Lower bounds from smaller clusters, for charges (+4, −1, −1, −1) of masses (2, 1, 1, 1) in a plane

Four point charges move in a continuous plane, with H = Σ pᵢ²/2mᵢ + Σᵢ<ⱼ qᵢqⱼ/rᵢⱼ and ħ = 1. Particles 1 to 4 have charges +4, −1, −1, −1 and masses 2, 1, 1, 1. E is the bottom of the spectrum, at zero total momentum. No exclusion principle is imposed, as if identical particles were bosons or all had different internal states. Labels such as 12 name groups of particles. Bound E by splitting H.

Bounds are rounded outwards (lower ones down, upper ones up). Gaps, and percentages of them, come from the printed numbers.

If H is split into pieces, E is at least the sum of their ground energies. An attraction −g/r with kinetic energy νk²/2, where the momentum k is conjugate to the separation, has the ground energy −2g²/ν. An isolated pair has ν = 1/mᵢ + 1/mⱼ:
attracting pairs | g | ν | energy alone
12, 13, 14 | 4 | 1.5 | −64/3

Drop the repulsions (23, 24, 34) and divide each particle's kinetic energy equally among its attractions. Rounded down, the pairs get ν₁₂ = ν₁₃ = ν₁₄ = 7/6, so E ≥ −2[3 × 16/(7/6)] ≥ −82.29. Tuning the shares was found to gain under 1%.

At zero total momentum p₁ can be eliminated, and any combination Σcₙpₙ with cⱼ − cᵢ = 1 (and c₁ = 0) is conjugate to the separation of i and j. A semidefinite program picks
k₁₂ = p₂ + 0.16p₃ + 0.16p₄, ν₁₂ = 1.417
k₁₃ = 0.16p₂ + p₃ + 0.16p₄, ν₁₃ = 1.417
k₁₄ = 0.16p₂ + 0.16p₃ + p₄, ν₁₄ = 1.417
To three decimals, Σνk² is 1.49p₂² + 1.49p₃² + 1.49p₄² + 0.979p₂·p₃ + 0.979p₂·p₄ + 0.979p₃·p₄, and twice the kinetic energy is 1.5p₂² + 1.5p₃² + 1.5p₄² + p₂·p₃ + p₂·p₄ + p₃·p₄. Unrounded, the latter minus the former is positive semidefinite. So E ≥ −2[3 × 16/1.417] ≥ −67.75.

A triple can also keep part of a repulsion. Each takes a positive part of the kinetic form, which fixes its three ν (rounded here, with their shares of the isolated values; the rest of each is spent in triples that lack that pair). Its energy is at least inf (hφ)/φ for its Hamiltonian h and any φ > 0 (Barta). Here log φ is a polynomial of 255 terms in compactified distances, and Bernstein expansions verify the infimum. With optimized shares:
123 (and likewise 124, 134): potential −2/r₁₂ − 2/r₁₃ + 1/r₂₃, with ν₁₂ = 0.7434 (50%), ν₁₃ = 0.7434 (50%), ν₂₃ = 0.8237 (41%). Its pair 12 alone would have −10.76, and the triple is above −16.200.
So E ≥ −3 × 16.200 ≥ −48.60.

From above, 200 correlated Gaussians give E ≤ −47.87, in ball arithmetic. Relative to that energy:
pieces | E ≥ | gap | seconds
pairs, equal shares | −82.29 | 72% | –
pairs, mixed momenta | −67.75 | 42% | 0.02
triples | −48.60 | 1.5% | 29
Thus −48.60 ≤ E ≤ −47.87, from the row for triples. Triples close 96% of the gap that pairs leave.

The rest is uncertified. The triples' own trial energies add up to −48.33, so up to about 37% of their gap comes from bounding them, and the rest from the splitting. With the repulsions dropped, the best triples would give about −66.9. In the Gaussian state the repulsion is 16.0 (23, 24, 34), or 80% of the pairs' gap of 19.88.

The relaxations' optimal ⟨1/r⟩, beside the Gaussian state's:
pairs | coupling | pairs' optimum | triples' optimum | Gaussians
12, 13, 14 | −4 | 11.3 | 9.3 | 9.32
23, 24, 34 | +1 | dropped | 5.1 | 5.34